O₂¹⁴⁺ at a bond length of 0.14: a two-sided bound from Temple's inequality, with a James–Coolidge function

Electrons 1 and 2 move around two fixed nuclei on the z axis: A, of charge 8, at z = −0.07, and B, of charge 8, at z = 0.07. Electron 1's distances from them are a₁ and b₁, electron 2's are a₂ and b₂, u is the distance between the electrons, and ∇ acts on the coordinates of both. E is the ground-state energy. In atomic units, without the constant Coulomb energy between A and B,
  H = −∇²/2 + V, with V = −8/a₁ − 8/a₂ − 8/b₁ − 8/b₂ + 1/u.
The task is to bound E from both sides, without a basis set. Proved bounds are rounded outwards at each step, starting from unrounded values, and the window comes from the printed bounds.

Use the prolate spheroidal coordinates λ₁ = (a₁ + b₁)/0.14 and μ₁ = (a₁ − b₁)/0.14, let p₁ = λ₁² − μ₁², and likewise for electron 2, so that V = 1/u − 1600λ₁/(7p₁) − 1600λ₂/(7p₂). The ground state is unique and positive, so it is a function of λ₁, μ₁, λ₂, μ₂ and u that is symmetric in 1 and 2, and even when μ₁ and μ₂ both change sign. With Δ = ∇²,
  |∇λ₁|² = 10000(λ₁² − 1)/(49p₁), |∇μ₁|² = 10000(1 − μ₁²)/(49p₁), |∇u|² = 2, Δλ₁ = 20000λ₁/(49p₁), Δμ₁ = −20000μ₁/(49p₁), Δu = 4/u,
  ∇λ₁·∇u = (λ₁(p₁ − λ₂² − μ₂² + 10000u²/49) + 2λ₂μ₁μ₂)/(2up₁),
  ∇μ₁·∇u = −(μ₁(−p₁ − λ₂² − μ₂² + 10000u²/49) + 2λ₁λ₂μ₂)/(2up₁),
and likewise with 1 and 2 exchanged. The other products of gradients are 0.

Let E₁ be the next level among states of this form. On these states (H − E)(H − E₁) ≥ 0, as no level lies between. For a trial state with mean ⟨H⟩ < E₁ and variance σ² = ⟨H²⟩ − ⟨H⟩², that gives
  ⟨H⟩ − σ²/(E₁ − ⟨H⟩) ≤ E ≤ ⟨H⟩ (Temple's inequality).
E₁ may be replaced by a proved lower bound that is still above ⟨H⟩, but not by a variational estimate, which is too high. So first bound E₁ from below.

Leaving out the repulsion can only lower each level, and leaves sums of two orbital energies. The two orbitals have opposite angular momenta about the axis, and a larger angular momentum costs more. The lowest such state of this form is 1σg², and every other is at least as high as 1σg2σg, 1σu² or 1πu².

To bound the orbital energies from below, let T = (k² − ∇²)/2 for one electron, and let −U be its attraction to the nuclei. By the Birman–Schwinger principle, it has as many levels below −k²/2 as kT⁻¹U has eigenvalues above k. For one nucleus of charge Z, that operator's eigenvalues are Z/n, and its eigenfunctions are the Sturmians of shell n, which are hydrogen-like orbitals that all have the exponent k. Keep the shells n ≤ N on each nucleus, and raise its other eigenvalues to Z/(N + 1). The result is the constant 16/(N + 1) plus an operator of finite rank, whose eigenvalues come from the Sturmians' overlaps, such as (1 + kR) exp(−kR) for two 1s Sturmians a distance R apart. Solving for k, separately for each parity in x, y and z, gives these lower bounds:
  orbital | N = 1 | N = 2 | N = 3
  1σg | −94.12 | −90.73 | −90.05
  2σg | −32.01 | −27.71 | −26.96
  1σu | −45.55 | −38.86 | −37.73
  1πu | −32.01 | −30.28 | −30.09
Those for N = 3 were verified in interval arithmetic. They give −117.01 for 1σg2σg, −75.46 for 1σu² and −60.18 for 1πu², which proves E₁ ≥ −117.01.

Now take ψ = P exp(−S), with P a polynomial and S = α(λ₁ + λ₂). Then
  Hψ = (WP + ∇S·∇P − ΔP/2) exp(−S), with W = V + ΔS/2 − |∇S|²/2.
If every term of P has a factor 1 + u/2 or u², the pole 1/u cancels. The variance is the mean square of Hψ/ψ − ⟨H⟩, the deviation of the local energy. The tables of regions show where that is large, but do not steer the search. Each round screens the unused terms in a fixed list of 42, with rough integrals and exponents. It shortlists the three that look best and, at random, up to three that look poorer, optimizes these more accurately, and keeps whichever gives the least σ². From round 4 on, it also keeps the runner-up, not counting near-ties, if that cuts σ² by a further 12% or so. For each state that is kept, P is optimized again after S is rounded. These rounds are only computed, and the last state is then treated rigorously.

Start with S = 0.9(λ₁ + λ₂) and P = 1 + u/2.
Then ⟨H⟩ ≈ −171.0 and σ² ≈ 590. Temple's correction is about 590/54 ≈ 11.

Round 1. Of five regions, which may overlap, these have the largest shares of the variance:
  region | probability | share of σ² | mean deviation there
  u < 0.1 | 14% | 28% | 5
  an electron within 0.03 of a nucleus | 6% | 50% | −46
  μ₁μ₂ > 0.4 | 9% | 22% | −25
With the parameters that minimize σ² for each shortlisted term:
  term | its coefficient | ⟨H⟩ | σ²
  (1 + u/2)(λ₁μ₂² + λ₂μ₁²) | 0.057 | −171.82 | 121
  (1 + u/2)(λ₁μ₁² + λ₂μ₂²) | 0.14 | −171.61 | 115
  (1 + u/2)(λ₁³ + λ₂³) | no gain (meaning under about 1%)
  (1 + u/2)(μ₁² + μ₂²) | 0.16 | −171.96 | 16.1
Keep (1 + u/2)(μ₁² + μ₂²). Rounded, S = 0.86(λ₁ + λ₂) and P = (1 + u/2)(1 + 0.16(μ₁² + μ₂²)).
Then ⟨H⟩ ≈ −171.95 and σ² ≈ 16. Temple's correction is about 16/55 ≈ 0.29.

Round 2. Of five regions, which may overlap, these have the largest shares of the variance:
  region | probability | share of σ² | mean deviation there
  u < 0.1 | 12% | 28% | −4
  an electron over 0.2 from both nuclei | 23% | 33% | 3.2
  μ₁μ₂ > 0.4 | 10% | 20% | −2
With the parameters that minimize σ² for each shortlisted term:
  term | its coefficient | ⟨H⟩ | σ²
  μ₁μ₂u³ | no gain
  u² | −0.84 | −172.02 | 8.66
  u²(λ₁ + λ₂) | −0.10 | −172.01 | 10.5
  (1 + u/2)(λ₁μ₁μ₂ + λ₂μ₁μ₂) | 0.0031 | −171.96 | 15.7
  (1 + u/2)(λ₁² + λ₂²) | −0.0063 | −172.01 | 10.6
Keep u². Rounded, S = 0.85(λ₁ + λ₂) and P = (1 + u/2)(1 + 0.16(μ₁² + μ₂²)) − 0.9u².
Then ⟨H⟩ ≈ −172.01 and σ² ≈ 8.7. Temple's correction is about 8.7/55 ≈ 0.16.

Round 3. Of five regions, which may overlap, these have the largest shares of the variance:
  region | probability | share of σ² | mean deviation there
  an electron within 0.03 of a nucleus | 6% | 31% | 1
  an electron over 0.2 from both nuclei | 22% | 30% | 1.8
  μ₁μ₂ > 0.4 | 11% | 25% | within ±0.05
With the parameters that minimize σ² for each shortlisted term:
  term | its coefficient | ⟨H⟩ | σ²
  μ₁²μ₂²(1 + u/2) | 0.024 | −172.02 | 7.10
  μ₁μ₂u³ | −0.40 | −172.02 | 8.46
  (1 + u/2)(μ₁⁴μ₂² + μ₁²μ₂⁴) | 0.011 | −172.02 | 6.94
One more, within 2% of the best, is left out of the table.
Keep (1 + u/2)(μ₁⁴μ₂² + μ₁²μ₂⁴). Rounded, S = 0.85(λ₁ + λ₂) and P = (1 + u/2)(1 + 0.156(μ₁² + μ₂²) + 0.01(μ₁⁴μ₂² + μ₁²μ₂⁴)) − 0.9u².
Then ⟨H⟩ ≈ −172.02 and σ² ≈ 7.0. Temple's correction is about 7.0/55 ≈ 0.13.

Round 4. Of five regions, which may overlap, these have the largest shares of the variance:
  region | probability | share of σ² | mean deviation there
  an electron within 0.03 of a nucleus | 6% | 23% | 1
  an electron over 0.2 from both nuclei | 22% | 35% | 1.8
  μ₁μ₂ > 0.4 | 11% | 20% | 0.4
With the parameters that minimize σ² for each shortlisted term:
  term | its coefficient | ⟨H⟩ | σ²
  (1 + u/2)(λ₁μ₁² + λ₂μ₂²) | no gain
  (1 + u/2)(λ₁² + λ₂²) | −0.0040 | −172.03 | 5.17
  (1 + u/2)(μ₁³μ₂ + μ₁μ₂³) | no gain
  (1 + u/2)(λ₁³ + λ₂³) | −0.00043 | −172.03 | 5.88
  (1 + u/2)(λ₁²μ₂² + λ₂²μ₁²) | −0.00068 | −172.02 | 6.52
  u³(λ₁ + λ₂) | no gain
Keep (1 + u/2)(λ₁² + λ₂²). Rounded, S = 0.84(λ₁ + λ₂) and P = (1 + u/2)(1 + 0.15(μ₁² + μ₂²) + 0.01(μ₁⁴μ₂² + μ₁²μ₂⁴) − 0.004(λ₁² + λ₂²)) − 0.6u².
Then ⟨H⟩ ≈ −172.03 and σ² ≈ 5.3. Temple's correction is about 5.3/55 ≈ 0.096.

Round 5. Of five regions, which may overlap, these have the largest shares of the variance:
  region | probability | share of σ² | mean deviation there
  u < 0.1 | 13% | 25% | −1.5
  an electron within 0.03 of a nucleus | 6% | 31% | within ±0.5
  an electron over 0.2 from both nuclei | 22% | 30% | 0.8
With the parameters that minimize σ² for each shortlisted term:
  term | its coefficient | ⟨H⟩ | σ²
  (1 + u/2)(λ₁²μ₂² + λ₂²μ₁²) | −0.0012 | −172.03 | 3.93
  u²(μ₁² + μ₂²) | −0.20 | −172.04 | 3.97
  (1 + u/2)(λ₁³ + λ₂³) | 0.00065 | −172.04 | 4.78
  (1 + u/2)(λ₁ + λ₂) | 0.076 | −172.04 | 3.09
Keep (1 + u/2)(λ₁ + λ₂). Rounded, S = 0.89(λ₁ + λ₂) and P = (1 + u/2)(1 + 0.19(μ₁² + μ₂²) + 0.013(μ₁⁴μ₂² + μ₁²μ₂⁴) − 0.009(λ₁² + λ₂²) + 0.08(λ₁ + λ₂)) − 0.9u².
Then ⟨H⟩ ≈ −172.04 and σ² ≈ 3.2. Temple's correction is about 3.2/55 ≈ 0.058.

Round 6. With the parameters that minimize σ² for each shortlisted term:
  term | its coefficient | ⟨H⟩ | σ²
  (1 + u/2)(λ₁³ + λ₂³) | 0.0020 | −172.04 | 1.79
  (1 + u/2)(λ₁μ₂² + λ₂μ₁²) | 0.0050 | −172.04 | 2.95
  μ₁³μ₂³(1 + u/2) | 0.0036 | −172.04 | 3.04
  u³ | 1.3 | −172.04 | 2.45
  u²(λ₁² + λ₂²) | 0.016 | −172.04 | 2.40
  (1 + u/2)(λ₁²μ₁² + λ₂²μ₂²) | 0.00089 | −172.04 | 3.06
Keep (1 + u/2)(λ₁³ + λ₂³). Rounded, S = 0.88(λ₁ + λ₂) and P = (1 + u/2)(1 + 0.19(μ₁² + μ₂²) + 0.014(μ₁⁴μ₂² + μ₁²μ₂⁴) − 0.0238(λ₁² + λ₂²) + 0.097(λ₁ + λ₂) + 0.002(λ₁³ + λ₂³)) − 0.8u².
Then ⟨H⟩ ≈ −172.04 and σ² ≈ 1.8. Temple's correction is about 1.8/55 ≈ 0.033.

Round 7. Of five regions, which may overlap, these have the largest shares of the variance:
  region | probability | share of σ² | mean deviation there
  u < 0.1 | 13% | 31% | −1.1
  an electron within 0.03 of a nucleus | 6% | 24% | 0.5
  an electron over 0.2 from both nuclei | 21% | 23% | −0.2
With the parameters that minimize σ² for each shortlisted term:
  term | its coefficient | ⟨H⟩ | σ²
  (1 + u/2)(μ₁³μ₂ + μ₁μ₂³) | 0.0013 | −172.04 | 1.77
  (1 + u/2)(λ₁²μ₁² + λ₂²μ₂²) | no gain
  (1 + u/2)(λ₁²λ₂ + λ₁λ₂²) | no gain
  u⁴ | 0.83 | −172.05 | 1.64
  u³ | 0.90 | −172.05 | 1.50
  u²(λ₁ + λ₂) | 0.050 | −172.04 | 1.64
Keep u³. Rounded, S = 0.88(λ₁ + λ₂) and P = (1 + u/2)(1 + 0.19(μ₁² + μ₂²) + 0.013(μ₁⁴μ₂² + μ₁²μ₂⁴) − 0.0228(λ₁² + λ₂²) + 0.096(λ₁ + λ₂) + 0.0018(λ₁³ + λ₂³)) − 1.2u² + 0.9u³.
Then ⟨H⟩ ≈ −172.05 and σ² ≈ 1.6. Temple's correction is about 1.6/55 ≈ 0.029.

Round 8. With the parameters that minimize σ² for each shortlisted term:
  term | its coefficient | ⟨H⟩ | σ²
  (1 + u/2)(λ₁μ₁⁴ + λ₂μ₂⁴) | 0.0029 | −172.05 | 1.36
  (1 + u/2)(λ₁μ₂² + λ₂μ₁²) | no gain
  (1 + u/2)(λ₁μ₁³μ₂ + λ₂μ₁μ₂³) | no gain
Two more, within 2% of the best, are left out of the table.
Keep (1 + u/2)(λ₁μ₁⁴ + λ₂μ₂⁴). Rounded, S = 0.88(λ₁ + λ₂) and P = (1 + u/2)(1 + 0.185(μ₁² + μ₂²) + 0.012(μ₁⁴μ₂² + μ₁²μ₂⁴) − 0.0227(λ₁² + λ₂²) + 0.095(λ₁ + λ₂) + 0.0017(λ₁³ + λ₂³) + 0.0028(λ₁μ₁⁴ + λ₂μ₂⁴)) − 1.2u² + 0.903u³.
Then ⟨H⟩ ≈ −172.04 and σ² ≈ 1.4. Temple's correction is about 1.4/55 ≈ 0.025.

Round 9. Of five regions, which may overlap, these have the largest shares of the variance:
  region | probability | share of σ² | mean deviation there
  u < 0.1 | 13% | 19% | −0.1
  an electron within 0.03 of a nucleus | 6% | 21% | 0.1
  an electron over 0.2 from both nuclei | 21% | 30% | −0.6
With the parameters that minimize σ² for each shortlisted term:
  term | its coefficient | ⟨H⟩ | σ²
  λ₁λ₂(1 + u/2) | −0.0018 | −172.05 | 1.31
  u³(μ₁² + μ₂²) | −0.28 | −172.05 | 1.23
  (1 + u/2)(λ₁²μ₁² + λ₂²μ₂²) | no gain
  u²(λ₁μ₁μ₂ + λ₂μ₁μ₂) | −0.011 | −172.05 | 1.35
  (1 + u/2)(λ₁μ₁²μ₂² + λ₂μ₁²μ₂²) | 0.0059 | −172.05 | 1.20
One more, within 2% of the best, is left out of the table.
Keep (1 + u/2)(λ₁μ₁²μ₂² + λ₂μ₁²μ₂²). Rounded, S = 0.89(λ₁ + λ₂) and P = (1 + u/2)(1 + 0.19(μ₁² + μ₂²) + 0.006(μ₁⁴μ₂² + μ₁²μ₂⁴) − 0.023(λ₁² + λ₂²) + 0.11(λ₁ + λ₂) + 0.0018(λ₁³ + λ₂³) + 0.004(λ₁μ₁⁴ + λ₂μ₂⁴) + 0.005(λ₁μ₁²μ₂² + λ₂μ₁²μ₂²)) − 1.2u² + 0.9u³.
Then ⟨H⟩ ≈ −172.05 and σ² ≈ 1.2. Temple's correction is about 1.2/55 ≈ 0.022.

Round 10. With the parameters that minimize σ² for each shortlisted term:
  term | its coefficient | ⟨H⟩ | σ²
  μ₁²μ₂²u² | −0.28 | −172.05 | 1.02
  u²(μ₁² + μ₂²) | −0.13 | −172.05 | 1.07
  u³(μ₁² + μ₂²) | −0.28 | −172.05 | 1.08
  (1 + u/2)(λ₁μ₂² + λ₂μ₁²) | 0.0034 | −172.05 | 1.15
Keep μ₁²μ₂²u². Rounded, S = 0.89(λ₁ + λ₂) and P = (1 + u/2)(1 + 0.187(μ₁² + μ₂²) + 0.004(μ₁⁴μ₂² + μ₁²μ₂⁴) − 0.023(λ₁² + λ₂²) + 0.11(λ₁ + λ₂) + 0.0017(λ₁³ + λ₂³) + 0.005(λ₁μ₁⁴ + λ₂μ₂⁴) + 0.009(λ₁μ₁²μ₂² + λ₂μ₁²μ₂²)) − 1.2u² + 0.9u³ − 0.3μ₁²μ₂²u².
Then ⟨H⟩ ≈ −172.05 and σ² ≈ 1.1. Temple's correction is about 1.1/55 ≈ 0.020.

Round 11. Of five regions, which may overlap, these have the largest shares of the variance:
  region | probability | share of σ² | mean deviation there
  an electron within 0.03 of a nucleus | 6% | 22% | −0.2
  an electron over 0.2 from both nuclei | 21% | 27% | −0.5
  μ₁μ₂ > 0.4 | 11% | 22% | 0.6
With the parameters that minimize σ² for each shortlisted term:
  term | its coefficient | ⟨H⟩ | σ²
  μ₁²μ₂²(1 + u/2) | no gain
  (1 + u/2)(λ₁μ₁μ₂ + λ₂μ₁μ₂) | −0.0030 | −172.046 | 0.863
  u²(λ₁μ₁² + λ₂μ₂²) | −0.022 | −172.046 | 1.00
  u²(λ₁² + λ₂²) | −0.015 | −172.046 | 0.918
One more, within 2% of the best, is left out of the table.
Keep (1 + u/2)(λ₁μ₁μ₂ + λ₂μ₁μ₂). Rounded, S = 0.89(λ₁ + λ₂) and P = (1 + u/2)(1 + 0.188(μ₁² + μ₂²) + 0.004(μ₁⁴μ₂² + μ₁²μ₂⁴) − 0.0225(λ₁² + λ₂²) + 0.11(λ₁ + λ₂) + 0.0017(λ₁³ + λ₂³) + 0.005(λ₁μ₁⁴ + λ₂μ₂⁴) + 0.01(λ₁μ₁²μ₂² + λ₂μ₁²μ₂²) − 0.003(λ₁μ₁μ₂ + λ₂μ₁μ₂)) − 1.3u² + u³ − 0.3μ₁²μ₂²u².
Then ⟨H⟩ ≈ −172.046 and σ² ≈ 0.88. Temple's correction is about 0.88/55 ≈ 0.016.
One more round still finds a gain, but only 11 rounds were planned, so stop here.

For the last state kept, Neumann's expansion of 1/u reduces the integrals to one dimension, where they were enclosed in interval arithmetic. One term of (Hψ)² has a factor 1/u², which that expansion can't treat. It is the square of a vector's component along the line between the electrons, and where they are close it was bounded by the whole vector's square, which adds a little to the variance. The result is ⟨H⟩ ≈ −172.04636 and σ² ≤ 0.885. Temple's correction is at most 0.885/55.0 ≤ 0.0161, which proves −172.0625 ≤ E ≤ −172.0463, a window of 0.016.